Bose–Hubbard model on the edge-centred triangular lattice at filling 1

Each site of the infinite edge-centred triangular lattice (a B site divides each bond of a triangular lattice of A sites) holds any number of bosons, n = b†b. An A site (1/4 of all) has 6 neighbours, and a B site has 2 neighbours.
H = −Σ_⟨ij⟩ K_ij + Σ u_i, with K_ij = b_i†b_j + h.c. and u = 10n(n − 1).
Bound e, the lowest energy per site at mean density ⟨n⟩ = 1.

Bounds and percentage ranges are rounded outwards (lower ends down, upper ends up). Gaps and other percentages come from the printed numbers.

Anderson's bound writes H as a sum of overlapping cluster Hamiltonians h, each at least its lowest level. A chemical potential handles the density: replacing u by v = u − 10n shifts e by −10. Each h conserves N = Σ n, so small N can be diagonalized (levels at or near the minimum are rounded down, to certified floors). For the tail of large N, h is bounded by a sum of one-site floors, since ±K_ij ≤ n_i + n_j.
A bond, from A to B, has h = −K₁₂ + (1/6)v₁ + ½v₂. On |0, 2⟩, |1, 1⟩, |2, 0⟩ it is [0, −√2, 0; −√2, −20/3, −√2; 0, −√2, 0]. For N = 0…3 the lowest levels are 0, −5.277, −7.2207, −6.183. For whole n the floor is (5/3)n² − (13/3)n ≥ 3n − 8 on A and 5n² − 11n ≥ 3n − 9 on B, so h ≥ 3N − 17, which is at least −5 from N = 4 on. So e ≥ 10 + 3/2 × (−7.2207) ≥ −0.832.

For the star of bonds around an A site, let h be 0.91u − 6.64n at the centre, plus the mean of 1.38u − 5.1n − 4.08K over its 6 neighbours. For N = 0…9 the lowest levels are 0, −7.085, −8.645, −9.951, −11.036, −11.904, −12.53, −12.8426, −10.444, −7.526. For whole n the floor is 9.1n² − 19.82n ≥ 2.8n − 13.52 on the centre and 2.3n² − 3.83n ≥ 2.8n − 4.33 on each of 6 tips, so h ≥ 2.8N − 39.5, which is at least −11.5 from N = 10 on.
For the star of bonds around a B site, let h be 0.54u − 4.97n at the centre, plus the mean of 0.03u − 0.01n − 0.64K over its 2 neighbours. For N = 0…8 the lowest levels are 0, −5.011, −5.121, −5.157, −4.996, −4.722, −4.275, −3.697, −2.959. For whole n the floor is 5.4n² − 11.01n ≥ 0.8n − 6.41 on the centre and 0.15n² − 0.475n ≥ 0.8n − 2.7 on each of 2 tips, so h ≥ 0.8N − 11.81, which is at least −4.61 from N = 9 on.
The stars add up to H with u replaced by u − 6.67n, so e ≥ 6.67 + 1/4 × (−12.8426) + 3/4 × (−5.157) ≥ −0.409.

Trial states bound e from above. The best Gutzwiller product of one-site states that was found has probabilities P(0), P(1), … ≈ 0.004, 0.992, 0.004, <0.001, … with |⟨b⟩| = 0.15 on A, and 0.002, 0.997, 0.001, <0.001, … with |⟨b⟩| = 0.09 on B. From its unrounded amplitudes, on-site energy 0.04083 and hopping −0.04102 give e ≤ −0.0001. Products of clusters of 2 and 1 sites, holding 1/6 of the bonds, give −0.049. Those of 4 sites, holding 1/2 of the bonds, give −0.149. A pair gas starts from n = 1 everywhere, with energy 0. Exciting a bond to (|2, 0⟩ + |0, 2⟩)/√2 costs Δ = 20, with matrix element τ = 2. Let ψ be the square root of a distribution that excites disjoint bonds with weight y² each, y = 0.094. As ψ ≥ 0 and no off-diagonal element of H is positive, other hops can be dropped, and a bond that is excited with probability w adds at most w(Δ − 2τ/y). The monomer–dimer recursion gives w ≥ 0.008324. With 3/2 bonds per site that adds at most −0.281, so e ≤ −0.281.

In the table, a cluster's bonds first have equal weights within a class, each with its share of its ends. Then each u, n and bond gets its own weight. The chemical potential is optimized for every entry. Sectors up to the listed N (lower for a row's smaller clusters) are certified one by one, on symmetric states, which hold the lowest level by Perron–Frobenius. A double star is a bond and every bond that touches it. An asterisk means that the tail's floor is reached, so a higher N could do better. Gaps from the reweighted bounds to −0.281 are relative to T = 0.531, the size of the retained hopping energy in the pair gas.
clusters | sites | N ≤ | states in the largest sector | e ≥ (equal) | e ≥ (reweighted) | gap | seconds
bonds | 2 | 24 | 25 | −0.831 | −0.831 | 104% | 0.09
hexagons | 6 | 12 | 1103 | −0.458 | −0.458 | 33% | 0.2
stars | 7, 3 | 14 | 388 | −0.453 | −0.409 | 24% | 0.4
double stars | 8 | 24 | 64061 | −0.419 | −0.358* | 15% | 78

For the double stars, leaving the weights of n, of u or of the bonds unoptimized gives −0.394, −0.412 or −0.389. With all weights free, also making equivalent sites agree on every P(n) up to n = 4 gives −0.357. Thus −0.357 ≤ e ≤ −0.281, and the Gutzwiller bound is too high by 52% to 68% of T.

With the hopping scaled by s, using reweighted stars:
s | e ≥ | Gutzwiller e ≤ | its largest |⟨b⟩|
1/4 | −0.021 | 0.000 | 0
1/2 | −0.089 | 0.000 | 0
3/4 | −0.216 | 0.000 | 0
5/4 | −0.671 (limited by the tail) | −0.118 | 0.65
3/2 | −0.998 | −0.389 | 0.79
2 | −1.835 | −1.204 | 0.91
As e is concave in s, the true hopping energy at s = 1 is at least (−0.998 + 0.281)/0.5 = −1.434 and at most (−0.281 + 0.089)/0.5 = −0.384.